A spin glass with local fields on the kagome lattice, repeating every 12 sites

The infinite kagome lattice consists of the integer points (x, y) with x and y not both even, with metric R² = x² + xy + y². Spins σ = ±1 have H = −Σ J σσ′ − Σ η σ, with bonds on the pairs at R² = 1. The couplings have periods (4,0) and (0,4). A cell's sites are a (1,0), b (3,0), c (0,1), d (1,1), e (2,1), f (3,1), g (1,2), h (3,2), i (0,3), j (1,3), k (2,3), l (3,3). Two letters name a bond, which may cross into the next cell. Unless listed, J = 1 and η = 0.

Sample 1: J = −1 on aj, hl; η = −2 on j; η = 2 on a, c.
Sample 2: J = −1 on ak, bl, eg, ij, jk; η = −2 on b, f, k; η = 2 on a, g, l.
Sample 3: J = −1 on bf, dg, eg.
Sample 4: J = −1 on bi, de, dg, ij; η = −1 on a, i; η = 1 on e; η = −2 on l; η = 2 on c.

Bound each sample's ground-state energy per cell, E₀, over all configurations of the infinite lattice.

Per cell, E = −S + 2W, where S is the sum of the strengths |J| and |η|, and W is that sum over the broken (positive) terms. A loop with a negative product of J, or a path [a…b] with a negative product of J and its two end fields, must break one of these terms. If such loops and paths are weighted so that those through each term add to at most its strength, their total weight is at most W. Those tried here repeat no letter, paths have at most 6 terms, and loops must close in the infinite lattice.

Sample 1 has S = 30. Its shortest candidates have 3 terms (ajk, hkl), and the best weights give W ≥ 2. Breaking aj, hk in every cell would pay for these, but gives [akj] no break. Allowing up to 4, 5, 6 terms (3, 7, 24 candidates) gives 2, 3, 4.
The certificate puts weight 1 on ajk, hkl, [cdgj], [cfbij]. So E₀ ≥ −30 + 2·4 = −22.
Setting σ = +1 on the whole cell breaks aj, hl, j (a single letter is a field), so W = 4 and E₀ = −22. The shortest loops and paths proved 50% of W. A ground state can break terms with spare strength only at zero density, and here these are ac, ad, be, bl, ch, de, ef, eg, fh, gi, il, a.

Sample 2 has S = 36. Its shortest candidates have 3 terms ([kl], bil, deg, gij), and the best weights give W ≥ 4. Breaking bi, de, gi, kl in every cell would pay for these, but gives [acf] no break. Allowing up to 4, 5 terms (11, 41 candidates) gives 6, 7.
The certificate puts weight 1 on bil, deg, gij, [kl], [khl], [achf], [adcf]. So E₀ ≥ −36 + 2·7 = −22.
Setting σ = +1 only on a, d, g, j breaks ac, bl, cd, de, gi, l, so W = 7 and E₀ = −22. The shortest loops and paths proved 57% of W. Strength is spare on aj, ak, be, bf, ef, jk, b, g.

Sample 3 has S = 24. Its shortest candidate has 3 terms (bef), and the best weights give W ≥ 1. Breaking be in every cell would pay for it, but gives acfbij no break. Allowing up to 6 terms (4 candidates) gives 3.
The certificate puts weight 1 on acfbij, cdgilh, efhkjg. So E₀ ≥ −24 + 2·3 = −18.
Setting σ = +1 on the whole cell breaks bf, dg, eg, so W = 3 and E₀ = −18. The shortest loops and paths proved 33% of W. Strength is spare on ad, ak, be, bl, de, kl.

Sample 4 has S = 31. Its shortest candidates have 3 terms ([ac], bil, gij), and the best weights give W ≥ 3. Breaking ac, bi, gi in every cell would pay for these, but gives [adc] no break. Allowing up to 4, 5, 12 terms (10, 29, 201 candidates) gives 9/2, 5, 5.
The certificate puts weight 1 on bil, gij, [ac], [chkl], [efhl]. So E₀ ≥ −31 + 2·5 = −21.
Setting σ = +1 only on d breaks ad, bi, cd, ij, c, e, so W = 7 and E₀ ≤ −17. The bounds differ by 29% of the cost 2W, because ad, of strength 1, carries no weight and cd, of strength 1, carries no weight. Other loops and paths, and larger cells of spins, were not tried.

All this took 0.1 s.